Choosing N-representability conditions beyond P, Q and G: 7 electrons in 6 orbitals of the radical [N]=CN=O

The radical CHN₂O (SMILES [N]=CN=O, with its heavy atoms numbered from the left). Bond lengths in Å: N1–C 1.22. We keep 7 electrons in 6 localized ROHF/6-31G orbitals of the doublet, and freeze the other 22. Filled in the mean field: 1 = σ(N1–C), 2 = sp(N1), 3 = π(N1–C). Half filled: 4 = p(N1). Empty: 5 = π*(N1–C), 6 = σ*(N1–C).

H = Σ h_pq E_pq + ½ Σ (pq|rs)(E_pq E_rs − δ_qr E_ps), where E_pq = a_p†a_q + b_p†b_q, and a and b annihilate up and down electrons. Our bounds are for this finite model, defined by these rounded integrals, with h_pq = h_qp, (pq|rs) = (qp|rs) = (rs|pq) and all others zero. Repulsion integrals under 5 were replaced by their mean field. All energies are in millihartree.
h11 = −4663, h22 = −3914, h33 = −3458, h44 = −3665, h55 = −3159, h66 = −3019, h12 = −177, h16 = −460, h23 = −1, h24 = 5, h26 = −54, h34 = −2, h35 = −520, h45 = −39, h46 = −1, h56 = 15
(11|11) = 848, (11|22) = 504, (11|33) = 570, (11|44) = 576, (11|55) = 566, (11|66) = 740, (22|22) = 767, (22|33) = 470, (22|44) = 612, (22|55) = 490, (22|66) = 513, (33|33) = 499, (33|44) = 471, (33|55) = 507, (33|66) = 541, (44|44) = 631, (44|55) = 480, (44|66) = 547, (55|55) = 537, (55|66) = 561, (66|66) = 704
(12|12) = 14, (13|13) = 69, (14|14) = 53, (15|15) = 28, (16|16) = 160, (23|23) = 45, (24|24) = 91, (25|25) = 58, (26|26) = 37, (34|34) = 18, (35|35) = 156, (36|36) = 30, (45|45) = 17, (46|46) = 30, (56|56) = 42
(11|12) = −16, (11|16) = 53, (11|26) = 57, (11|35) = 38, (11|45) = 6, (22|12) = 14, (22|16) = 123, (22|26) = −62, (22|35) = 175, (22|45) = 9, (22|56) = −5, (33|16) = 26, (33|26) = 28, (33|35) = 29, (33|45) = 5, (44|12) = 26, (44|16) = 126, (44|24) = −5, (44|35) = 129, (44|45) = 8, (55|16) = 21, (55|26) = 26, (55|35) = 19, (55|45) = 5, (66|12) = −15, (66|16) = 40, (66|26) = 41, (66|35) = 25, (66|45) = 5
(12|16) = 29, (12|35) = 28, (13|15) = 7, (13|23) = 24, (13|25) = 36, (13|56) = 49, (14|24) = 44, (14|46) = 35, (15|23) = 20, (15|25) = 15, (15|36) = 28, (16|26) = −24, (16|35) = 120, (23|25) = 49, (23|36) = 13, (23|56) = 13, (24|46) = 24, (25|36) = 7, (25|56) = 23, (26|35) = −28, (34|45) = 16

How cheaply can we bound the energy E of the lowest doublet to within 1.5? The variational 2-RDM (two-electron reduced density matrix) lower bound, or bootstrap, is a semidefinite program. Its unknowns are the one- and two-body moments (expectation values), and it minimizes ⟨H⟩ under conditions that the true state meets. The moments that it finds, the minimizer, need not be those of any state. They can be taken real, and averaged over spin rotations. For an open shell, averaging over rotations makes the program smaller but the bound weaker. We start with the sum rules ⟨N⟩ = 7, ⟨E_pq N⟩ = 7⟨E_pq⟩ and ⟨S²⟩ = ¾, and with ⟨O†O⟩ ≥ 0 for every O that removes two electrons (the P condition), adds two (Q) or moves one (G). At each step we try further conditions, going on to larger ones, up to a limit, if none gains much. We shortlist them by their results, and from that list keep the cheapest that meets the target, or else the cheapest that gains at least nine tenths as much as the best.

For orbital 1, say, α1 = a1†a1, β1 = b1†b1, α1′ = 1 − α1, n1 = E11, m1 = 2 − n1, q1 = n1 − 1, S1 is its spin, and z1, s1 and d1 project on zero, single and double occupation. A configuration lists the number of electrons in each orbital. The upper bound comes from a trial state, here the lowest doublet eigenvector, at −16608.28. Its main configurations, with their weights rounded down, are 222100 95.0%, 220120 2.7%, 121111 0.73%, 221110 0.68%, 022102 0.23%, 202120 0.15%. Numbers are computed in floating point unless they are called proved. Proved bounds are rounded outwards. Unproved energies and gains can be off by 1 in their last digit, as we round them so that they add up. Working uses the printed numbers, an expectation value given without working uses the unrounded moments, and a 0 may be a small number rounded.

Step 1. P, Q and G give −16618.20, which leaves a gap of 9.92. We show a few of the moments, rounded, in units of 10⁻⁴. We mostly pick ones that differ a lot from the trial state's, or that a test below depends on.
moment | meaning | trial state | minimizer
m2 | holes in sp(N1) | 55 | 140
s4 | p(N1) singly occupied | 9998 | 9931
m3n5 | holes in π(N1–C) times electrons in π*(N1–C) | 1278 | 1537
S4·S5 | spin correlation of p(N1) and π*(N1–C) | −40 | 4
E53² | a pair from π(N1–C) to π*(N1–C) | −3270 | −3502
E61² | a pair from σ(N1–C) to σ*(N1–C) | −997 | −1189
E43E54 | electrons from π(N1–C) to p(N1) and from p(N1) to π*(N1–C) | −1121 | −1813
Against the trial state, the minimizer changes the terms of H that move no electrons by +10.6. Among the others, it saves most on moving a pair from π(N1–C) to π*(N1–C) (−3.6), then a pair from σ(N1–C) to σ*(N1–C) (−3.1), then an electron from σ(N1–C) to σ*(N1–C) (−2.7).

Erdahl's T1 condition is ⟨O†O + OO†⟩ ≥ 0 for any sum O of products of three annihilators. The three-body terms cancel. T2 is like T1, but for products of a creator followed by two annihilators. The negative eigenvalues of the whole T1 matrix, over spin orbitals, add up to −1182 in those units, with most weight on products of the orbitals 345 (24%), 146 (8%), 355 (8%) and 136 (7%). Those of T2 add up to −5537, led by 3†34 (7%), 3†35 (7%), 5†45 (6%) and 4†35 (6%).

To find the numbered tests, we scan thousands of simple inequalities at the minimizer, and pick a few that it breaks, favouring short ones with a large estimated gain. For contrast, we sometimes add one that it meets.

(1) Let T = S1 + S4 + S6, the spin of σ(N1–C), p(N1) and σ*(N1–C), and X = s4 − s1 − s6. If just 4 is singly occupied, X = 1 and a spin is left over, so T² ≥ ¾. Otherwise X ≤ 0. So T² ≥ ¾X.
⟨T² − ¾X⟩ = ⟨(3/2) s1 + (3/2) s6 + 2 S1·S4 + 2 S1·S6 + 2 S4·S6⟩ = (3/2)(70) + (3/2)(74) + 2(−3) + 2(−40) + 2(−28) = 74, so it holds. The trial state gives 178.

(2) This tests the amplitude for moving an electron from π(N1–C) to π*(N1–C) with the T1 operators u = a3b4a5, v = a3b3a4 and w = a4a5b5, writing (u,v) for ⟨u†v + vu†⟩.
(u,u) = ⟨α3β4α5 + α3′β4′α5′⟩ = ⟨α3′ − α3′β4 − α3′α5 + β4α5⟩ = 407 − 224 − 390 + 241 = 34
(v,v) = ⟨α3β3α4 + α3′β3′α4′⟩ = ⟨α4 + α3′β3′ − α3′α4 − β3′α4⟩ = 5028 + 365 − 214 − 224 = 4955
(w,w) = ⟨α4α5β5 + α4′α5′β5′⟩ = ⟨1 − α4 − α5 − β5 + α4α5 + α4β5 + α5β5⟩ = 10000 − 5028 − 446 − 446 + 244 + 241 + 362 = 4927
(u,v) = ⟨a5†b4†b3a4⟩ = −626
(u,w) = ⟨−a4†b5†b4a3⟩ = 626
(v,w) = ⟨a5†b5†b3a3⟩ = −1751
For O = 11u + v − w, (O,O) = 121(34) + 4955 + 4927 + 22(−626) − 22(626) − 2(−1751) = −10046, which is impossible. The trial state gives 3126.

(3) This tests the amplitude for moving an electron from π(N1–C) to π*(N1–C) with the T2 operators u = a4†a3a5, v = b4†a3b3 and w = b4†a5b5.
(u,u) = ⟨α3α4′α5 + α3′α4α5′⟩ = ⟨α5 + α3′α4 − α3′α5 − α4α5⟩ = 446 + 214 − 390 − 244 = 26
(v,v) = ⟨α3β3β4′ + α3′β3′β4⟩ = ⟨1 − α3′ − β3′ − β4 + α3′β3′ + α3′β4 + β3′β4⟩ = 10000 − 407 − 407 − 5028 + 365 + 224 + 214 = 4961
(w,w) = ⟨β4′α5β5 + β4α5′β5′⟩ = ⟨β4 − β4α5 − β4β5 + α5β5⟩ = 5028 − 241 − 244 + 362 = 4905
(u,v) = ⟨a5†b4†b3a4⟩ = −626
(u,w) = ⟨−a4†b5†b4a3⟩ = 626
(v,w) = ⟨a5†b5†b3a3⟩ = −1751
For O = 12u + v − w, (O,O) = 144(26) + 4961 + 4905 + 24(−626) − 24(626) − 2(−1751) = −12936, which is impossible. The trial state gives 3039.

Braces limit O to some orbitals. Three sets in braces give the orbitals for each of O's three factors. Doublet or quartet limits O to that spin. We can ask that a few orbitals have a positive reduced density matrix, with only the electron numbers and spins that the other orbitals can complete. Its higher moments are new unknowns, shared with any other condition on those orbitals.
A condition's cost is its number of Lagrange multipliers: one for an equation or inequality, and r(r + 1)/2 for each spin block with r rows, which makes 2034 for P, Q and G. Its least eigenvalue is that of its matrix at the current minimizer, in the moments' units, with a row for each distinct product of operators. Its gain is the rise in the bound when we add it and solve again. A density matrix has a row for each allowed state. Higher moments are chosen to make the least eigenvalue as large as possible, even where kept conditions share them.
To search for good orbitals for a type of condition, we estimate the gains of many choices, solve with up to three of the most promising, and list the best. Other candidates may just take the orbitals of a numbered test. In all we solve with 14 conditions, and list 10.
condition | cost | least eigenvalue | gain
(3) with any coefficients | 6 | −90 | 1.25
T1 on {4}{3,5}{3,5} | 11 | −145 | 1.62
T1 on {3,4,5} | 37 | −146 | 1.63
(3) for every choice of orbitals | 60 | – | 1.23
density matrix of {3,4,5} | 104 | −17 | 2.04
density matrix of {1,4,6} | 104 | −1.9 | 0.42
quartet T1 | 210 | −15 | 0.73
T1 on {2,3,4,5} | 220 | −147 | 2.03
quartet T2 on {1,2,3,6}†{1,5,6}{3,5,6} | 300 | −26 | 1.36
doublet T1 on {1,6}{1,2,6}{2,3,5,6} | 300 | −22 | 1.81
We keep the density matrix of {3,4,5}, and the gap falls to 7.88.

Step 2.
moment | meaning | trial state | minimizer
d6 | σ*(N1–C) doubly occupied | 32 | 54
m2 | holes in sp(N1) | 55 | 129
s4 | p(N1) singly occupied | 9998 | 9947
S1·S5 | spin correlation of σ(N1–C) and π*(N1–C) | 18 | 33
E61E53 | electrons from σ(N1–C) to σ*(N1–C) and from π(N1–C) to π*(N1–C) | −1539 | −1695

The negative eigenvalues of T1 add up to −605, led by 156 (16%), 136 (14%), 146 (14%) and 355 (9%). Those of T2 add up to −2786, led by 5†16 (6%), 6†56 (5%), 1†16 (5%) and 1†15 (5%).

(4) W = 3 S5·S6 + 2 S1·S6 vanishes unless σ*(N1–C) has an unpaired electron. If only orbital 5 has one too, W ≥ −9/4, and if only 1 has, W ≥ −3/2. If both have, W is 5/4 in the quartet and −5/4 ± ½√7 in the doublets. So, rounding down, W ≥ −(21/8) s6.
⟨(21/8) s6 + 3 S5·S6 + 2 S1·S6⟩ = (21/8)(74) + 3(−64) + 2(−41) ≈ −80, which is impossible. The trial state gives 93. Mixing in 80/173 ≈ 46% of the trial state would repair it, so alone it can close at most that much of the gap.

(5) The spin of π*(N1–C) can couple to σ(N1–C) only while that holds one electron, and S1·S5 is −¾ in a singlet and ¼ in a triplet. So S1·S5 ≤ ¼ s1.
⟨¼ s1 − S1·S5⟩ = ¼(63) − 33 = −17.25, which is impossible. The trial state gives 3.7. So alone it can close at most 17.25/20.95 ≈ 82% of the gap.

We solve with 18 conditions, and list 9.
condition | cost | least eigenvalue | gain
(4) alone | 1 | – | 0.25
(5) alone | 1 | – | 0.20
T1 on {1,2,6} | 37 | −15 | 0.81
quartet T1 on {1,2,3,5,6} | 55 | −13 | 0.51
(4) for every choice of orbitals | 120 | – | 0.34
T1 on {2,3,4,5} | 220 | −22 | 0.21
quartet T2 on {1,2,3,6}†{1,5,6}{3,5,6} | 300 | −27 | 1.40
T1 on {1,6}{1,5,6}{2,3,5,6} | 328 | −26 | 1.89
doublet T1 on {1,5,6}{1,5,6}{2,3,5,6} | 351 | −26 | 1.91
The last addition has cut the gain of T1 on {2,3,4,5} from 2.03 to 0.21. We keep T1 on {1,6}{1,5,6}{2,3,5,6}, and the gap falls to 5.99.

Step 3.
moment | meaning | trial state | minimizer
m2 | holes in sp(N1) | 55 | 104
z1 | σ(N1–C) empty | 27 | 40
S1·S3 | spin correlation of σ(N1–C) and π(N1–C) | −31 | −47
S1·S4 | spin correlation of σ(N1–C) and p(N1) | −5 | 19
E61E53 | electrons from σ(N1–C) to σ*(N1–C) and from π(N1–C) to π*(N1–C) | −1539 | −1689

The negative eigenvalues of T1 add up to −357, led by 146 (28%), 355 (11%), 246 (7%) and 166 (5%). Those of T2 add up to −2093, led by 5†16 (5%), 6†46 (4%), 4†16 (4%) and 1†16 (4%).

(6) The spin of σ(N1–C) can't pair fully with π(N1–C) and σ*(N1–C) at once. They have spin j ≤ 1, and its product with a spin ½ is at least −(j + 1)/2. So S1·(S3 + S6) ≥ −s1.
⟨s1 + S1·S3 + S1·S6⟩ = 77 + (−47) + (−45) = −15, which is impossible. The trial state gives 15.3. So alone it can close at most 15/30.3 ≈ 50% of the gap.

The Brillouin conditions are ⟨[H, E_pq]⟩ = 0, which holds in any eigenstate.
We solve with 15 conditions, and list 8.
condition | cost | least eigenvalue | gain
(6) alone | 1 | – | 0.15
Brillouin conditions | 15 | – | 0.00
quartet T1 on {1,2,3,5,6} | 55 | −2.2 | 0.03
quartet T2 on {1,6}†{1,5,6}{3,5,6} | 78 | −8.6 | 0.24
T1 on {1,2}{1,6}{1,2,4} | 101 | −54 | 1.23
density matrix of {1,3,6} | 104 | −0.52 | 0.27
doublet T1 on {1,2}{1,2,6}{1,4,6} | 136 | −56 | 1.30
T1 on {1,2,4,6} | 220 | −58 | 1.49
We keep T1 on {1,2,4,6}, and the gap falls to 4.50.

Step 4.
moment | meaning | trial state | minimizer
d6 | σ*(N1–C) doubly occupied | 32 | 51
m2 | holes in sp(N1) | 55 | 104
n5 | electrons in π*(N1–C) | 750 | 822
S5·S6 | spin correlation of π*(N1–C) and σ*(N1–C) | −30 | −48
E51E63 | electrons from σ(N1–C) to π*(N1–C) and from π(N1–C) to σ*(N1–C) | 141 | 21
Against the trial state, the minimizer changes the terms of H that move no electrons by +6.1. Among the others, it saves most on moving two electrons from σ(N1–C) and π(N1–C) to π*(N1–C) and σ*(N1–C) (−3.4), then an electron from sp(N1) to σ*(N1–C) (−1.9), then a pair from sp(N1) to π*(N1–C) (−1.5).

The negative eigenvalues of T1 add up to −261, led by 156 (10%), 256 (10%), 355 (10%) and 146 (8%). Those of T2 add up to −1644, led by 6†56 (5%), 5†16 (5%), 1†16 (4%) and 1†15 (4%).

(7) While σ*(N1–C) holds one electron, the other orbitals have spin 0 or 1, to make ½ in all. Then S6·S = ½(S² + S6² − (S − S6)²) is ¾ or −¼. So S6·S ≥ −¼ s6.
⟨S6·S⟩ = ⟨¾ s6 + S1·S6 + S2·S6 + S3·S6 + S4·S6 + S5·S6⟩ = ¾(81) + (−44) + (−12) + 19 + (−18) + (−48) ≈ −42
⟨¼ s6 + S6·S⟩ = ¼(81) + (−42) = −21.75, which is impossible. The trial state gives 32.

T2′ extends T2 by letting each of its two squares add its own single annihilators, on any of the same orbitals, to O.
We solve with 24 conditions, and list 11.
condition | cost | least eigenvalue | gain
(7) for every choice of orbitals | 6 | – | 0.09
Brillouin conditions | 15 | – | 0.01
doublet T1 on {1,2}{1,2,6}{1,4,6} | 136 | 0.01 | 0.00
doublet T1 on {5,6}{1,2,3}{1,2,3} | 171 | −16 | 0.51
T1 on {5,6}{1,2,3}{1,2,3} | 192 | −16 | 0.52
quartet T2 on {1,3}†{1,4,5,6}{3,4,5,6} | 210 | −10 | 0.21
quartet T1 | 210 | −6.5 | 0.07
T1 on {1,2,3,6} | 220 | −5.7 | 0.16
T2′ on {1,3,6} | 606 | −9.2 | 0.20
T1 on {1,2,3,5,6} | 875 | −19 | 1.50
T2′ on {1,3,5,6}†{3,6}{1,3,6} | 898 | −9.5 | 0.33
We keep T1 on {1,2,3,5,6}, and the gap falls to 3.00.

Step 5.
moment | meaning | trial state | minimizer
d6 | σ*(N1–C) doubly occupied | 32 | 47
m2 | holes in sp(N1) | 55 | 93
s4 | p(N1) singly occupied | 9998 | 9963
n5n6 | electrons in π*(N1–C) times electrons in σ*(N1–C) | 99 | 142
E61E53 | electrons from σ(N1–C) to σ*(N1–C) and from π(N1–C) to π*(N1–C) | −1539 | −1605

The negative eigenvalues of T1 add up to −199, led by 146 (16%), 156 (10%), 345 (8%) and 256 (7%). Those of T2 add up to −1176, led by 5†16 (6%), 6†56 (6%), 3†16 (5%) and 6†46 (4%).

(8) This tests the amplitude for moving a pair from π*(N1–C) to σ*(N1–C) with the T2 operators u = b5†a1a6, v = b3†a1a2 and w = b6†a1a5.
(u,u) = ⟨α1β5′α6 + α1′β5α6′⟩ = ⟨α6 + α1′β5 − α1′α6 − β5α6⟩ = 89 + 33 − 69 − 49 = 4
(v,v) = ⟨α1α2β3′ + α1′α2′β3⟩ = ⟨β3′ + α1′α2′ − α1′β3′ − α2′β3′⟩ = 378 + 5 − 36 − 8 = 339
(w,w) = ⟨α1α5β6′ + α1′α5′β6⟩ = ⟨α5 − α1′α5 + α1′β6 − α5β6⟩ = 399 − 19 + 40 − 49 = 371
(u,v) = ⟨−a6†b3†b5a2⟩ = 42
(u,w) = ⟨−a6†b6†b5a5⟩ = −44
(v,w) = ⟨−a2†b6†b3a5⟩ = −13
For O = 9u − v + w, (O,O) = 81(4) + 339 + 371 − 18(42) + 18(−44) − 2(−13) = −488, which is impossible. The trial state gives 586. So alone it can close at most 488/1074 ≈ 45% of the gap.

(9) Let T = S1 + S6, the spin of σ(N1–C) and σ*(N1–C), and R = S − T. They must couple to spin ½, so T·S = ½(S² + T² − R²) is 0 if T² = 0, and otherwise has these ranges: T² = ¾, −¼ to ¾; T² = 2, −½ to 1. So T² + 3 T·S ≥ 0.
⟨T²⟩ = ⟨¾ s1 + ¾ s6 + 2 S1·S6⟩ = ¾(73) + ¾(84) + 2(−42) ≈ 34
⟨T·R⟩ = ⟨S1·S2 + S1·S3 + S1·S4 + S1·S5 + S2·S6 + S3·S6 + S4·S6 + S5·S6⟩ = −1 + (−41) + (−9) + 21 + (−12) + 17 + (−14) + (−41) = −80
With T·S = T² + T·R, ⟨T² + 3 T·S⟩ = ⟨4 T² + 3 T·R⟩ = 4(34) + 3(−80) = −104, which is impossible. The trial state gives 95. So alone it can close at most 104/199 ≈ 52% of the gap.

We solve with 25 conditions, and list 12. From a long list like this one we also drop some at random, but never the best of all.
condition | cost | least eigenvalue | gain
(9) alone | 1 | – | 0.16
(8) alone | 1 | – | 0.19
(9) for every choice of orbitals | 15 | – | 0.16
T1 on {5,6}{1,2,3}{1,2,3} | 192 | 0.08 | 0.00
quartet T2 on {1,3,5,6}†{1,2,6}{2,3,5,6} | 666 | −8.2 | 0.36
doublet T1 on {1,5,6}{1,2,4,6}{2,4,5,6} | 741 | −8.8 | 0.06
T1 on {1,2,4,5,6} | 875 | −9.1 | 0.07
T1 on {1,3,4,5,6} | 875 | −11 | 0.02
density matrices of {1,2,4,6} and {1,3,5,6} | 1692 | −0.49 | 1.48
quartet T2 on {1,3,4,6}†{1,3,4,5,6}{2,3,4,5,6} | 1830 | −12 | 0.31
all of T1 | 2695 | −19 | 0.39
T2′ on {1,2,3,5,6}†{1,6}{1,2,3,5,6} | 4725 | −11 | 0.59
We keep the density matrices of {1,2,4,6} and {1,3,5,6}, and the gap falls to 1.52.

Step 6.
moment | meaning | trial state | minimizer
m2 | holes in sp(N1) | 55 | 78
q4 | excess electrons in p(N1) | 1 | 33
s4 | p(N1) singly occupied | 9998 | 9959
E53² | a pair from π(N1–C) to π*(N1–C) | −3270 | −3314
E61E53 | electrons from σ(N1–C) to σ*(N1–C) and from π(N1–C) to π*(N1–C) | −1539 | −1581

The negative eigenvalues of T1 add up to −81, led by 156 (18%), 146 (18%), 355 (15%) and 256 (13%). Those of T2 add up to −382, led by 3†26 (5%), 3†35 (5%), 4†35 (5%) and 5†16 (4%).

We solve with 6 conditions, and list 5.
condition | cost | least eigenvalue | gain
Brillouin conditions | 15 | – | 0.08
quartet T1 | 210 | −4.4 | 0.01
doublet T1 on {1,2,5}{2,3,5,6}{1,3,4,5,6} | 1711 | −6.6 | 0.11
all of T1 | 2695 | −10 | 0.15
T2′ on {1,2,3,5,6}†{1,6}{1,2,3,5,6} | 4725 | −5.0 | 0.07
We keep the Brillouin conditions, and the gap falls to 1.44.

These six additions cost 3234, and meet the target. Leaving out each addition in turn would lose 1.33, 0.00, 0.00, 0.71, 1.47 and 0.08. So T1 on {1,6}{1,5,6}{2,3,5,6}, the costliest that the target can spare, could now be dropped, which would save 328 and leave a gap of 1.44. For comparison, P, Q and G would leave 2.66 with all of T1 at a cost of 2695, or 0.22 with all of T2′ at a cost of 30201.

For the member of the multiplet with Sz = S, which S₊ annihilates, instead of the average over rotations, P, Q and G alone would cost 5772 and leave an energy gap of 3.48.

For the conditions that we kept, the Lagrange multipliers write H as a constant plus terms with nonnegative expectation values (a sum-of-squares certificate, too long to print). Rounding them and the trial state, checking in exact arithmetic and rounding the result outwards proves −16609.72 ≤ E ≤ −16608.27.
Evaluating the certificate in the trial state shows where the remaining gap is, rounded so as to add up: 0.02 in P, 0.05 in Q, 0.58 in G, 0.09 in the density matrix of {3,4,5}, 0.36 in T1 on {1,2,3,5,6} and 0.34 in the density matrices of {1,2,4,6} and {1,3,5,6}. The other conditions have under 0.01 each.